N-representability conditions along a potential curve: starting from 7 electrons in 7 orbitals of the radical [B]=CC

We compare three geometries.
A. The radical C₂H₄B (SMILES [B]=CC, with its heavy atoms numbered from the left). Bond lengths in Å: B–C2 1.38; C2–C3 1.51; C3–H5 1.09.
B. The radical C₂H₄B, with its C2–C3 bond stretched from 1.51 to 2.10 Å. Bond lengths in Å: B–C2 1.38; C3–H5 1.09.
C. The radical C₂H₄B, with its C2–C3 bond stretched from 1.51 to 3.70 Å. Bond lengths in Å: B–C2 1.38; C3–H5 1.09.

We keep 7 electrons in 7 atom-centred combinations of ROHF/6-31G* orbitals of the doublet, and freeze the other 14. They are 1 = sp(C3→H5), 2 = s(H5), 3 = sp(C2→C3), 4 = sp(C3→C2), 5 = p(B), 6 = p(C2), 7 = sp(B). At C, 4 = p(C3→C2), 5 = pz(B) and 6 = pz(C2).

H = Σ h_pq E_pq + ½ Σ (pq|rs)(E_pq E_rs − δ_qr E_ps), where E_pq = a_p†a_q + b_p†b_q, and a and b annihilate up and down electrons. Our bounds are for this finite model, defined by these rounded integrals, with h_pq = h_qp, (pq|rs) = (qp|rs) = (rs|pq) and all others zero. Repulsion integrals under 6 were replaced by their mean field. All energies are in millihartree. H leaves out the nuclear repulsion and the frozen electrons' energy, which change with the geometry, so only the gaps can be compared between geometries. Each integral is given at A/B/C.
h11 = −2562/−2322/−1996, h22 = −2071/−1907/−1670, h33 = −2724/−2397/−1966, h44 = −2649/−2291/−1825, h55 = −1851/−1753/−1612, h66 = −2421/−2169/−1870, h77 = −1884/−1804/−1683, h12 = −412/−429/−432, h13 = −34/−7/5, h14 = −166/−135/−57, h17 = 24/10/1, h23 = −41/−21/−4, h24 = −68/−21/39, h27 = 1/−1/−1, h34 = −465/−136/18, h37 = 41/32/29, h47 = 27/3/−3, h56 = −118/−117/−120
(11|11) = 794/799/803, (11|22) = 495/498/498, (11|33) = 376/285/162, (11|44) = 641/593/551, (11|55) = 194/161/110, (11|66) = 297/231/139, (11|77) = 171/146/103, (22|22) = 816/820/821, (22|33) = 264/216/137, (22|44) = 374/360/346, (22|55) = 180/149/103, (22|66) = 226/186/122, (22|77) = 164/138/98, (33|33) = 816/683/555, (33|44) = 500/358/191, (33|55) = 294/289/290, (33|66) = 612/561/511, (33|77) = 259/254/256, (44|44) = 785/652/541, (44|55) = 215/181/131, (44|66) = 370/281/165, (44|77) = 189/163/122, (55|55) = 487/492/493, (55|66) = 314/313/313, (55|77) = 444/447/446, (66|66) = 618/613/611, (66|77) = 271/269/268, (77|77) = 547/547/542
(12|12) = 15/14/14, (14|14) = 64/59/55, (24|24) = 6/6/6, (34|34) = 14/10/6, (36|36) = 67/51/37, (56|56) = 7/7/6, (57|57) = 52/54/54, (67|67) = 6/6/6
(11|12) = 0/8/10, (11|13) = 16/0/0, (11|14) = 28/16/0, (11|24) = 7/0/0, (11|34) = −12/−25/−33, (11|47) = −7/0/0, (22|12) = 26/26/25, (22|13) = 11/0/0, (22|14) = 24/7/−8, (22|23) = 0/−6/0, (22|24) = −18/−25/−25, (22|27) = −8/0/0, (22|34) = 0/−8/−13, (33|12) = −7/0/0, (33|13) = −19/−6/0, (33|14) = 21/21/9, (33|23) = −7/0/0, (33|24) = 13/11/0, (33|34) = 15/−10/−17, (33|37) = −7/0/0, (33|47) = −7/0/0, (33|56) = −20/−15/−10, (44|12) = −21/−14/−9, (44|14) = 25/26/13, (44|24) = 19/15/11, (44|34) = 13/−13/−26, (44|47) = −9/−6/0, (44|56) = −6/0/0, (55|14) = 13/10/0, (55|34) = 0/0/8, (66|13) = −15/−6/0, (66|14) = 14/14/7, (66|24) = 9/8/0, (66|34) = 0/−13/−16, (66|56) = −11/−10/−10, (77|14) = 11/9/0, (77|34) = 0/0/8, (77|56) = −14/−14/−14
(12|14) = 7/0/0, (13|14) = 0/−6/−6, (35|36) = −7/0/0, (35|57) = 0/0/−6, (36|67) = −9/−6/0, (57|67) = −9/−9/−9

We want one set of conditions that bounds the energy E of the lowest doublet well at all three geometries. Which are needed where? The variational 2-RDM (two-electron reduced density matrix) lower bound, or bootstrap, is a semidefinite program. Its unknowns are the one- and two-body moments (expectation values), and it minimizes ⟨H⟩ under conditions that the true state meets. The moments that it finds, the minimizer, need not be those of any state. They can be taken real, and averaged over spin rotations and the changes of orbitals' signs that leave H unchanged. For an open shell, averaging over rotations makes the program smaller but the bound weaker. We start with the sum rules ⟨N⟩ = 7, ⟨E_pq N⟩ = 7⟨E_pq⟩ and ⟨S²⟩ = ¾, and with ⟨O†O⟩ ≥ 0 for every O that removes two electrons (the P condition), adds two (Q) or moves one (G). At each step we try further conditions, going on to larger ones, up to a limit, if none gains much. We shortlist them by their results, and from that list keep the cheapest that lowers the largest gap at least three quarters as much as the best.

For orbital 1, say, α1 = a1†a1, β1 = b1†b1, α1′ = 1 − α1, n1 = E11, q1 = n1 − 1, S1 is its spin, and s1 projects on single occupation. Numbers are computed in floating point unless they are called proved. Proved bounds are rounded outwards. Unproved energies and gains can be off by 1 in their last digit, as we round them so that they add up. Working uses the printed numbers, an expectation value given without working uses the unrounded moments, and a 0 may be a small number rounded.

The upper bounds come from trial states. Their main configurations are given as the number of electrons in each orbital, with their weights rounded down.
At A, the lowest doublet eigenvector is at −11112.256, with 1111111 22.6%, 2011111 9.8%, 1120111 8.6%, 1102111 7.6%, 1111021 7.2%, 0211111 6.2%.
At B, the lowest doublet eigenvector is at −9815.484, with 1111111 26.6%, 2011111 11.9%, 1111021 8.4%, 1120111 7.3%, 0211111 7.1%, 1102111 4.9%.
At C, the lowest doublet eigenvector is at −8574.698, with 1111111 35.9%, 2011111 15.8%, 1111021 11.2%, 0211111 9.6%, 1111201 4.9%, 2011021 4.9%.

Step 1. P, Q and G leave gaps of 7.822, 10.544 and 15.278.

We look at A. We show a few of the moments, rounded, in units of 10⁻⁴. We mostly pick ones that differ a lot from the trial state's, or that a test below depends on.
moment | meaning | trial state | minimizer
S3·S6 | spin correlation of sp(C2→C3) and p(C2) | 189 | 285
S4·S5 | spin correlation of sp(C3→C2) and p(B) | 186 | 283
S5·S6 | spin correlation of p(B) and p(C2) | −4884 | −5017
S5·S7 | spin correlation of p(B) and sp(B) | 747 | 1024
S6·S7 | spin correlation of p(C2) and sp(B) | −879 | −1091
E73 | an electron from sp(C2→C3) to sp(B) | −683 | −810
E63² | a pair from sp(C2→C3) to p(C2) | −63 | −141
Against the trial state, the minimizer changes the terms of H that move no electrons by −12.79. Among the others, it saves most on moving an electron from sp(C2→C3) to sp(B) (−1.27), then a pair from sp(C2→C3) to p(C2) (−0.52), then a pair from p(B) to sp(B) (−0.47).

To find the numbered tests, we scan thousands of simple inequalities at the minimizer, and pick a few that it breaks, favouring short ones with a large estimated gain.

(1) W = 5 S5·S6 − 3 S5·S7 vanishes unless p(B) has an unpaired electron. If only orbital 6 has one too, W ≥ −15/4, and if only 7 has, W ≥ −¾. If both have, W is ½ in the quartet and −4 or 3 in the doublets. So W ≥ −4 s5.
⟨4 s5 + 5 S5·S6 − 3 S5·S7⟩ = 4(6749) + 5(−5017) − 3(1024) = −1161, which is impossible. The trial state gives 182.

We look at B.
moment | meaning | trial state | minimizer
S5·S6 | spin correlation of p(B) and p(C2) | −4872 | −5064
S5·S7 | spin correlation of p(B) and sp(B) | 815 | 1116
S6·S7 | spin correlation of p(C2) and sp(B) | −967 | −1232
E73 | an electron from sp(C2→C3) to sp(B) | −960 | −1365
E75² | a pair from p(B) to sp(B) | −10 | −174
Against the trial state, the minimizer changes the terms of H that move no electrons by −16.87. Among the others, it saves most on moving an electron from sp(C2→C3) to sp(B) (−3.06).

Erdahl's T1 condition is ⟨O†O + OO†⟩ ≥ 0 for any sum O of products of three annihilators. The three-body terms cancel.
(2) This tests the spins and occupations of p(B), p(C2) and sp(B) with the T1 operators u = a5a6b7 and v = a5b6a7, writing (u,v) for ⟨u†v + vu†⟩.
(u,u) = ⟨α5α6β7 + α5′α6′β7′⟩ = ⟨1 − α5 − α6 − β7 + α5α6 + α5β7 + α6β7⟩ = 10000 − 4388 − 5561 − 5097 + 5 + 1813 + 3282 = 54
(v,v) = ⟨α5β6α7 + α5′β6′α7′⟩ = ⟨1 − α5 − β6 − α7 + α5β6 + α5α7 + β6α7⟩ = 10000 − 4388 − 5561 − 5097 + 3381 + 2557 + 3282 = 4174
(u,v) = ⟨−a6†b7†b6a7⟩ = −821
For O = 5u + v, (O,O) = 25(54) + 4174 + 10(−821) = −2686, which is impossible. The trial state gives 438.

We look at C. The unit is now 10⁻³.
moment | meaning | trial state | minimizer
q5 | excess electrons in pz(B) | −128 | −159
S3·S4 | spin correlation of sp(C2→C3) and p(C3→C2) | −349 | −507
S3·S7 | spin correlation of sp(C2→C3) and sp(B) | −507 | −384
S4·S6 | spin correlation of p(C3→C2) and pz(C2) | −62 | −24
E43 | an electron from sp(C2→C3) to p(C3→C2) | 326 | 411
Against the trial state, the minimizer changes the terms of H that move no electrons by −15.60. Among the others, it saves most on moving an electron from sp(C2→C3) to p(C3→C2) (−11.95).

T2 is like T1, but for products of a creator followed by two annihilators.
(3) This tests the spins and occupations of p(C3→C2), pz(B) and pz(C2) with the T2 operators u = a4†a5a6, v = b4†b5a6 and w = b4†a5b6.
(u,u) = ⟨α4′α5α6 + α4α5′α6′⟩ = ⟨α4 − α4α5 − α4α6 + α5α6⟩ = 491 − 226 − 265 + 1 = 1
(v,v) = ⟨β4′β5α6 + β4β5′α6′⟩ = ⟨β4 − β4β5 − β4α6 + β5α6⟩ = 491 − 226 − 281 + 317 = 301
(w,w) = ⟨β4′α5β6 + β4α5′β6′⟩ = ⟨β4 − β4α5 − β4β6 + α5β6⟩ = 491 − 181 − 265 + 317 = 362
(u,v) = ⟨a4†b5†b4a5⟩ = −46
(u,w) = ⟨a4†b6†b4a6⟩ = 16
(v,w) = ⟨−a5†b6†b5a6⟩ = −316
For O = 7u + 4v + 3w, (O,O) = 49(1) + 16(301) + 9(362) + 56(−46) + 42(16) + 24(−316) = −1365, which is impossible. The trial state gives 395.

(4) X = −q5 − q6, or 2 less the electrons in pz(B) and pz(C2), takes integer values, so X² ≥ X.
⟨X⟩ = ⟨−q5 − q6⟩ = −(−159) − 101 = 58
⟨X²⟩ = ⟨2 − s5 − s6 + 2 q5q6⟩ = 2000 − 679 − 693 + 2(−306) = 16
⟨½X(X − 1)⟩ = ½(16) − ½(58) = −21, which is impossible. The trial state gives 2.6.

T2′ extends T2 by letting each of its two squares add its own single annihilators, on any of the same orbitals, to O. Braces limit O to some orbitals. Three sets in braces give the orbitals for each of O's three factors. We can ask that a few orbitals have a positive reduced density matrix, with only the electron numbers and spins that the other orbitals can complete. Its higher moments are new unknowns, shared with any other condition on those orbitals.
A condition's cost is its number of Lagrange multipliers: one for an equation or inequality, and r(r + 1)/2 for each spin block with r rows, which makes 3724 for P, Q and G. Its gain is the rise in the bound when we add it and solve again.
To search for good orbitals for a type of condition, we estimate the gains of many choices at one geometry, solve with up to three of the most promising, and list the best at that geometry. Other candidates may just take the orbitals of a numbered test. In all we solve with 19 conditions, and list 12.
condition | cost | gain at A | gain at B | gain at C | largest gap
(1) alone | 1 | 1.665 | 1.966 | 0.016 | 15.262
(2) alone | 1 | 1.628 | 2.055 | 0.004 | 15.274
(4) alone | 1 | 0.067 | 0.102 | 1.067 | 14.211
(2) with any coefficients | 3 | 1.727 | 2.056 | 0.009 | 15.269
(4) for every choice of orbitals | 21 | 0.067 | 0.102 | 1.067 | 14.211
T1 on {5,6,7} | 37 | 2.564 | 3.258 | 1.452 | 13.826
density matrix of {5,6,7} | 105 | 2.616 | 3.745 | 4.838 | 10.440
density matrix of {4,5,6} | 105 | 0.232 | 0.402 | 1.475 | 13.803
T2 on {5,6}†{3,7}{5,6} | 172 | 2.400 | 2.917 | 3.036 | 12.242
(3) for every choice of orbitals | 210 | 0.191 | 0.188 | 0.182 | 15.096
T1 on {3,5,6,7} | 220 | 2.802 | 3.881 | 4.442 | 10.836
T2′ on {5,6}†{3,7}{5,6} | 336 | 2.464 | 3.012 | 3.238 | 12.040
We keep the density matrix of {5,6,7}, and the gaps become 5.206, 6.799 and 10.440.

Step 2. The largest gap is at C. The unit is now 10⁻⁴.
moment | meaning | trial state | minimizer
q1q4 | excess electrons in sp(C3→H5) times excess electrons in p(C3→C2) | −111 | −192
S1·S4 | spin correlation of sp(C3→H5) and p(C3→C2) | 241 | 432
S3·S4 | spin correlation of sp(C2→C3) and p(C3→C2) | −3488 | −4700
S4·S6 | spin correlation of p(C3→C2) and pz(C2) | −624 | −297
E43 | an electron from sp(C2→C3) to p(C3→C2) | 3261 | 4034

(5) This tests the spins and occupations of sp(C3→H5), s(H5) and p(C3→C2) with the T1 operators u = a1a2b4 and v = a1b2a4.
(u,u) = ⟨α1α2β4 + α1′α2′β4′⟩ = ⟨1 − α1 − α2 − β4 + α1α2 + α1β4 + α2β4⟩ = 10000 − 5559 − 4470 − 4887 + 35 + 2531 + 2360 = 10
(v,v) = ⟨α1β2α4 + α1′β2′α4′⟩ = ⟨1 − α1 − β2 − α4 + α1β2 + α1α4 + β2α4⟩ = 10000 − 5559 − 4470 − 4887 + 2945 + 2820 + 2360 = 3209
(u,v) = ⟨−a2†b4†b2a4⟩ = −311
For O = 10u + v, (O,O) = 100(10) + 3209 + 20(−311) = −2011, which is impossible. The trial state gives 712. Mixing in 2011/2723 ≈ 74% of the trial state would repair it, so alone it can close at most that much of the gap.

(6) The spin of sp(C2→C3) can't pair fully with p(C3→C2) and sp(B) at once. They have spin j ≤ 1, and its product with a spin ½ is at least −(j + 1)/2. So S3·(S4 + S7) ≥ −s3.
⟨s3 + S3·S4 + S3·S7⟩ = 8769 + (−4700) + (−4459) = −390, which is impossible. The trial state gives 434.

Doublet or quartet limits O to that spin.
We solve with 16 conditions, and list 8.
condition | cost | gain at A | gain at B | gain at C | largest gap
(5) alone | 1 | 0.000 | 0.042 | 0.295 | 10.145
(6) for every choice of orbitals | 105 | 0.000 | 0.000 | 0.169 | 10.271
T2′ on {3,4,7}†{4}{3,7} | 192 | 0.000 | 0.020 | 0.379 | 10.061
quartet T2 on {3,4,6,7} | 300 | 0.639 | 0.465 | 0.613 | 9.827
density matrices of {1,2,4}, {3,4,7} and {4,5,6} | 315 | 0.584 | 1.323 | 2.622 | 7.818
T2′ on {3,4,7}†{6}{3,4,7} | 396 | 0.775 | 0.359 | 0.050 | 10.390
T1 on {3,7}{3,4,5}{3,5,6,7} | 423 | 1.725 | 1.655 | 1.719 | 8.721
T2 on {4,7}†{3,6}{3,4,5,7} | 570 | 0.179 | 0.161 | 0.628 | 9.812
We keep the density matrices of {1,2,4}, {3,4,7} and {4,5,6}, and the gaps become 4.622, 5.476 and 7.818.

Step 3. The largest gap is at C.
moment | meaning | trial state | minimizer
S3·S4 | spin correlation of sp(C2→C3) and p(C3→C2) | −3488 | −4463
S3·S5 | spin correlation of sp(C2→C3) and pz(B) | −1188 | −1438
S3·S7 | spin correlation of sp(C2→C3) and sp(B) | −5072 | −4231
E43 | an electron from sp(C2→C3) to p(C3→C2) | 3261 | 3887
E43q1 | an electron from sp(C2→C3) to p(C3→C2), times excess electrons in sp(C3→H5) | 479 | 693

(7) This tests the amplitude for moving an electron from sp(C2→C3) to p(C3→C2) with the T1 operators u = a1a2b4, v = a1a2b3 and w = a1b2a4.
(u,u) = ⟨α1α2β4 + α1′α2′β4′⟩ = ⟨1 − α1 − α2 − β4 + α1α2 + α1β4 + α2β4⟩ = 13
(v,v) = ⟨α1α2β3 + α1′α2′β3′⟩ = ⟨1 − α1 − α2 − β3 + α1α2 + α1β3 + α2β3⟩ = 41
(w,w) = ⟨α1β2α4 + α1′β2′α4′⟩ = ⟨1 − α1 − β2 − α4 + α1β2 + α1α4 + β2α4⟩ = 3070
(u,v) = ⟨−b4†b3 + b4†b3α1 + b4†b3α2⟩ = 71
(u,w) = ⟨−a2†b4†b2a4⟩ = −182
(v,w) = ⟨−a4†b2†b3a2⟩ = 12
For O = 11u − 8v + w, (O,O) = 121(13) + 64(41) + 3070 − 176(71) + 22(−182) − 16(12) = −9425, which is impossible. The trial state gives 2219. So alone it can close at most 9425/11644 ≈ 81% of the gap.

(8) X = α3 + α4 + α5 + α6 + α7 − 2 takes integer values, so X(X − 1) ≥ 0.
⟨½X(X − 1)⟩ = ⟨3 − 2 α3 − 2 α4 − 2 α5 − 2 α6 − 2 α7 + α3α4 + α3α5 + α3α6 + α3α7 + α4α5 + α4α6 + α4α7 + α5α6 + α5α7 + α6α7⟩ = 30000 − 2(5083) − 2(4893) − 2(4295) − 2(5623) − 2(5075) + 865 + 1796 + 3118 + 1041 + 2298 + 2564 + 3178 + 88 + 2403 + 2532 = −55, which is impossible. The trial state gives 4.9.

We solve with 16 conditions, and list 8.
condition | cost | gain at A | gain at B | gain at C | largest gap
(7) alone | 1 | 0.000 | 0.011 | 0.280 | 7.538
(8) alone | 1 | 0.159 | 0.117 | 0.133 | 7.685
quartet T2 on {3,5,6} | 45 | 0.000 | 0.000 | 0.039 | 7.779
T2 on {5,6}†{3,4,7}{3,4,7} | 192 | 0.592 | 0.837 | 0.681 | 7.137
density matrices of {1,2,7}, {3,4,5} and {3,4,6} | 315 | 1.161 | 0.901 | 0.164 | 7.654
density matrices of {1,2,5}, {1,2,7} and {3,5,6} | 315 | 0.352 | 0.223 | 1.062 | 6.756
T1 on {3,5}{3,5,6,7}{4,5,6,7} | 510 | 1.577 | 1.613 | 2.270 | 5.548
T2 on {1,3,4,7}†{3,4}{5,6} | 664 | 0.883 | 1.101 | 0.079 | 7.739
We keep T1 on {3,5}{3,5,6,7}{4,5,6,7}, and the gaps become 3.045, 3.863 and 5.548.

Step 4. The largest gap is at C.
moment | meaning | trial state | minimizer
S3·S4 | spin correlation of sp(C2→C3) and p(C3→C2) | −3488 | −4588
S3·S7 | spin correlation of sp(C2→C3) and sp(B) | −5072 | −4104
E43 | an electron from sp(C2→C3) to p(C3→C2) | 3261 | 3989
E63² | a pair from sp(C2→C3) to pz(C2) | −130 | −220
E43q1 | an electron from sp(C2→C3) to p(C3→C2), times excess electrons in sp(C3→H5) | 479 | 690

(9) This tests the amplitude for moving an electron from sp(C2→C3) to p(C3→C2) with the T1 operators u = a1a2b4, v = a1a2b3 and w = a3a4b4.
(u,u) = ⟨α1α2β4 + α1′α2′β4′⟩ = ⟨1 − α1 − α2 − β4 + α1α2 + α1β4 + α2β4⟩ = 13
(v,v) = ⟨α1α2β3 + α1′α2′β3′⟩ = ⟨1 − α1 − α2 − β3 + α1α2 + α1β3 + α2β3⟩ = 42
(w,w) = ⟨α3α4β4 + α3′α4′β4′⟩ = ⟨1 − α3 − α4 − β4 + α3α4 + α3β4 + α4β4⟩ = 55
(u,v) = ⟨−b4†b3 + b4†b3α1 + b4†b3α2⟩ = 61
(u,w) = ⟨a3†a4†a2a1⟩ = 14
(v,w) = 0
For O = 7u − 5v − w, (O,O) = 49(13) + 25(42) + 55 − 70(61) − 14(14) + 10(0) = −2724, which is impossible. The trial state gives 1172.

(10) This tests the amplitude for moving an electron from sp(C2→C3) to p(C3→C2) with the T2 operators u = b3†a1a2 and v = b4†a1a2.
(u,u) = ⟨α1α2β3′ + α1′α2′β3⟩ = ⟨β3 + α1α2 − α1β3 − α2β3⟩ = 5132 + 45 − 2929 − 2232 = 16
(v,v) = ⟨α1α2β4′ + α1′α2′β4⟩ = ⟨β4 + α1α2 − α1β4 − α2β4⟩ = 4897 + 45 − 2605 − 2292 = 45
(u,v) = ⟨b4†b3 − b4†b3α1 − b4†b3α2⟩ = 1995 − 1182 − 874 = −61
For O = u + v, (O,O) = 16 + 45 + 2(−61) = −61, which is impossible. The trial state gives 47. So alone it can close at most 61/108 ≈ 56% of the gap.

We solve with 33 conditions, and list 12. From a long list like this one we also drop some at random, but never the best of all at that geometry.
condition | cost | gain at A | gain at B | gain at C | largest gap
(10) alone | 1 | 0.000 | 0.040 | 0.049 | 5.499
T2 on {3,4}†{1}{2} | 13 | 0.000 | 0.046 | 0.053 | 5.495
T1 on {1,3}{2,4}{3,4} | 88 | 0.027 | 0.099 | 0.564 | 4.984
T1 on {1,2,4,7} | 220 | 0.129 | 0.206 | 0.120 | 5.428
T1 on {1,2,5,7} | 220 | 0.063 | 0.236 | 0.039 | 5.509
quartet T2 on {1,2,3,4} | 300 | 0.139 | 0.215 | 0.514 | 5.034
T2′ on {1,2,7} | 606 | 0.032 | 0.105 | 0.027 | 5.521
T1 on {1,2,3,4,7} | 875 | 0.704 | 0.801 | 1.140 | 4.408
T2 on {1,2,3,4,6,7}†{1,2}{1,2,4} | 1347 | 0.062 | 0.331 | 0.739 | 4.809
density matrices of {1,2,3,4} and {3,5,6,7} | 1886 | 1.104 | 1.963 | 3.441 | 2.107
T1 on {1,2,3,4,5,7} | 2695 | 0.892 | 1.051 | 1.285 | 4.263
T2′ on {3,5,6,7} | 2928 | 0.167 | 0.825 | 1.103 | 4.445
We keep the density matrices of {1,2,3,4} and {3,5,6,7}, and the gaps become 1.941, 1.900 and 2.107.

Step 5. The largest gap is at C.
moment | meaning | trial state | minimizer
S2·S7 | spin correlation of s(H5) and sp(B) | −61 | −14
S4·S5 | spin correlation of p(C3→C2) and pz(B) | 598 | 457
S4·S6 | spin correlation of p(C3→C2) and pz(C2) | −624 | −378
S6·S7 | spin correlation of pz(C2) and sp(B) | −1261 | −1334
E43 | an electron from sp(C2→C3) to p(C3→C2) | 3261 | 3409

(11) This tests the spins and occupations of sp(C3→H5), s(H5) and sp(B) with the T1 operators u = a1a2b7, v = a1b2a7 and w = b1a2a7.
(u,u) = ⟨α1α2β7 + α1′α2′β7′⟩ = ⟨1 − α1 − α2 − β7 + α1α2 + α1β7 + α2β7⟩ = −10, which is already impossible
(v,v) = ⟨α1β2α7 + α1′β2′α7′⟩ = ⟨1 − α1 − β2 − α7 + α1β2 + α1α7 + β2α7⟩ = 2957
(w,w) = ⟨β1α2α7 + β1′α2′α7′⟩ = ⟨1 − β1 − α2 − α7 + β1α2 + β1α7 + α2α7⟩ = 2865
(u,v) = ⟨−a2†b7†b2a7⟩ = −9
(u,w) = ⟨−a1†b7†b1a7⟩ = 82
(v,w) = ⟨−a1†b2†b1a2⟩ = −2885
For O = 2u − v − w, (O,O) = 4(−10) + 2957 + 2865 − 4(−9) − 4(82) + 2(−2885) = −280, which is impossible. The trial state gives 68.

(12) X = α5 + α6 + α7 − α1 − α2 takes integer values, so X(X − 1) ≥ 0.
⟨½X(X − 1)⟩ = ⟨α1 + α2 + α1α2 − α1α5 − α1α6 − α1α7 − α2α5 − α2α6 − α2α7 + α5α6 + α5α7 + α6α7⟩ = 5549 + 4487 + 44 − 2438 − 3126 − 2841 − 1954 − 2543 − 2255 + 117 + 2484 + 2449 = −27, which is impossible. The trial state gives 29.4. So alone it can close at most 27/56.4 ≈ 48% of the gap.

We solve with 22 conditions, and list 12.
condition | cost | gain at A | gain at B | gain at C | largest gap
(12) alone | 1 | 0.000 | 0.000 | 0.055 | 2.052
(11) with any coefficients | 6 | 0.000 | 0.000 | 0.033 | 2.074
density matrix of {1,2,7} | 105 | 0.028 | 0.047 | 0.049 | 2.058
T2′ on {4,6,7}†{3,4}{3,6,7} | 981 | 0.000 | 0.051 | 0.246 | 1.941
T1 on {1,2,3,4,6,7} | 2695 | 0.568 | 0.457 | 0.116 | 1.991
T1 on {1,6,7}{1,2,4,6}{3,4,5,7} | 2793 | 0.248 | 0.230 | 0.147 | 1.960
T2′ on {3,4,5,7} | 2928 | 0.047 | 0.139 | 0.403 | 1.894
quartet T2 on {1,2,3,4,5,7} | 4095 | 0.603 | 0.576 | 0.218 | 1.889
quartet T2 on {1,3,4,5,6,7} | 4095 | 0.328 | 0.405 | 0.347 | 1.760
all of T1 | 6958 | 1.097 | 0.776 | 0.595 | 1.512
T2 on {3,4,5,6,7}†{3,4,5,7}{3,4,6,7} | 7945 | 0.295 | 0.288 | 0.439 | 1.668
T2′ on {1,3,4,5,6,7}†{3,4,7}{4,5,6,7} | 10263 | 0.381 | 0.393 | 0.768 | 1.560
We keep all of T1, and the gaps become 0.844, 1.124 and 1.512.

The non-parallelity error, the largest gap less the smallest, has gone from 7.456 to 0.668. For comparison, P, Q and G would leave 1.115, 1.947 and 4.410 with all of T1 at a cost of 6958, or 0.130, 0.389 and 1.486 with all of T2′ at a cost of 74781.

For the member of the multiplet with Sz = S, which S₊ annihilates, instead of the average over rotations, P, Q and G alone would cost 10675 and leave an energy gap of 3.747 at A, 5.361 at B and 9.428 at C.

For the conditions that we kept, the Lagrange multipliers write H as a constant plus terms with nonnegative expectation values (a sum-of-squares certificate, too long to print). Rounding them and the trial states, checking in exact arithmetic and rounding the result outwards proves −11113.101 ≤ E(A) ≤ −11112.255, −9816.609 ≤ E(B) ≤ −9815.483 and −8576.212 ≤ E(C) ≤ −8574.698.
Evaluating the certificate in the trial state shows where the remaining gap at C is, rounded so as to add up: 0.004 in P, 0.009 in Q, 0.587 in G, 0.008 in the density matrix of {5,6,7}, 0.119 in the density matrices of {1,2,4}, {3,4,7} and {4,5,6}, 0.282 in the density matrices of {1,2,3,4} and {3,5,6,7} and 0.503 in all of T1. The other condition has under 0.001.